Checking a proposed bound for the XYZ model on a star with four arms

Each site has a spin ½ with Pauli matrices X, Y, Z, and a string is a product of these. A bound on the lowest eigenvalue E₀ is claimed by adding the numbered lines. Is the proof sound, and is the claim true?
  H = −3X₁X₂ − 3X₁X₃ − 3X₁X₄ − 3X₁X₅ + Y₁Y₂ + Y₁Y₃ + Y₁Y₄ + Y₁Y₅ + 3Z₁Z₂ + 3Z₁Z₃ + 3Z₁Z₄ + 3Z₁Z₅
    (1) −3X₁X₄ + Y₁Y₄ + 3Z₁Z₄ ≥ −5, as the strings commute, and their product keeps the three terms from all being negative
    (2) −3X₁X₂ + Y₁Y₂ + 3Z₁Z₂ ≥ −5, as one term is frustrated
    (3) −X₁X₃ + 3Z₁Z₅ ≥ −√10, as these anticommute
    (4) 3Z₁Z₃ − 3X₁X₅ ≥ −3√2, as these anticommute
    (5) Y₁Y₃ ≥ −1
    (6) Y₁Y₅ ≥ −1
    Claim: E₀ ≥ −12 − 3√2 − √10

Proved bounds are rounded outwards (lower ones down, upper ones up). Percentages come from the rounded numbers as printed.

Line by line:
(1) (−X₁X₄)(Y₁Y₄) = Z₁Z₄, so when the first two terms are negative the third is positive. The cheapest term to give up leaves −5.
(2) (−X₁X₂)(Y₁Y₂) = Z₁Z₂, so when the first two terms are negative the third is positive. The cheapest term to give up leaves −5.
(3) (−X₁X₃ + 3Z₁Z₅)² = 10, so the minimum is −√10.
(4) (3Z₁Z₃ − 3X₁X₅)² = 18, so the minimum is −3√2.
(5) (Y₁Y₃)² = 1, so the minimum is −1.
(6) (Y₁Y₅)² = 1, so the minimum is −1.
The left sides add up to H − (−2X₁X₃), not to H. With the missing term bounded by its size, the argument proves only E₀ ≥ −5 − 5 − √10 − 3√2 − 1 − 1 − 2 = −14 − 3√2 − √10 ≥ −21.4050, against the claimed −12 − 3√2 − √10 ≈ −19.4049.

For an upper bound, start from the uniform mixture with X₁X₂ = X₁X₃ = X₁X₄ = X₁X₅ = 1. With c = cos θ and s = sin θ, U = exp(iθG/2) has U†PU = cP + i·sPG if P anticommutes with G. Apply U in turn for
  G = Z₁Y₂X₅, c₁ = 40/41, s₁ = −9/41
  G = Z₁Y₄X₅, c₂ = 40/41, s₂ = −9/41
  G = Z₁X₃Y₅, c₃ = 40/41, s₃ = −9/41
  G = Z₁Y₃X₅, c₄ = 40/41, s₄ = −9/41
Only products of the fixed strings have nonzero means in the starting state, so ⟨X₁X₂⟩ = c₂c₃c₄ = 64000/68921, ⟨X₁X₃⟩ = c₁c₂c₃ = 64000/68921, ⟨X₁X₄⟩ = c₁c₃c₄ = 64000/68921, ⟨X₁X₅⟩ = c₁c₂c₄ = 64000/68921, ⟨Y₁Y₂⟩ = −s₁c₂c₃c₄ = 576000/2825761, ⟨Y₁Y₃⟩ = −c₁c₂s₄ = 14400/68921, ⟨Y₁Y₄⟩ = −c₁s₂c₃c₄ = 576000/2825761, ⟨Y₁Y₅⟩ = −c₁c₂s₃ = 14400/68921, ⟨Z₁Z₂⟩ = s₁ = −9/41, ⟨Z₁Z₃⟩ = c₃s₄ = −360/1681, ⟨Z₁Z₄⟩ = s₂ = −9/41, ⟨Z₁Z₅⟩ = s₃c₄ = −360/1681. This gives ⟨H⟩ = −3·(64000/68921) − 3·(64000/68921) − 3·(64000/68921) − 3·(64000/68921) + 576000/2825761 + 14400/68921 + 576000/2825761 + 14400/68921 + 3·(−9/41) + 3·(−360/1681) + 3·(−9/41) + 3·(−360/1681) ≤ −12.9196. That does not contradict the claim.

On any set of mutually anticommuting strings P, Σ⟨P⟩² ≤ 1, because the operator Σ⟨P⟩P has the mean Σ⟨P⟩² and squares to that same number. These inequalities can be added with weights. The weighted sets
  1 × {X₁X₄, Y₁Y₃, Z₁Z₂}
  1 × {X₁X₅, Y₁Y₂, Z₁Z₄}
  1 × {X₁X₃, Y₁Y₄, Z₁Z₅}
  1 × {X₁X₂, Y₁Y₅, Z₁Z₃}
add up to ⟨X₁X₂⟩² + ⟨X₁X₃⟩² + ⟨X₁X₄⟩² + ⟨X₁X₅⟩² + ⟨Y₁Y₂⟩² + ⟨Y₁Y₃⟩² + ⟨Y₁Y₄⟩² + ⟨Y₁Y₅⟩² + ⟨Z₁Z₂⟩² + ⟨Z₁Z₃⟩² + ⟨Z₁Z₄⟩² + ⟨Z₁Z₅⟩² ≤ 4. By Cauchy–Schwarz, with each squared coupling divided by its coefficient in that sum,
  ⟨H⟩² ≤ 4·(9 + 9 + 9 + 9 + 1 + 1 + 1 + 1 + 9 + 9 + 9 + 9) = 304,
so E₀ ≥ −4√19 ≥ −17.4356. The claim is true, though its proof was not sound.

Hence −17.4356 ≤ E₀ ≤ −12.9196, a gap of 35% of the trial energy's depth below the spectrum's mean (at 0). Numerically (uncertified) E₀ ≈ −13.7309, so the lower bound has 82% of the slack.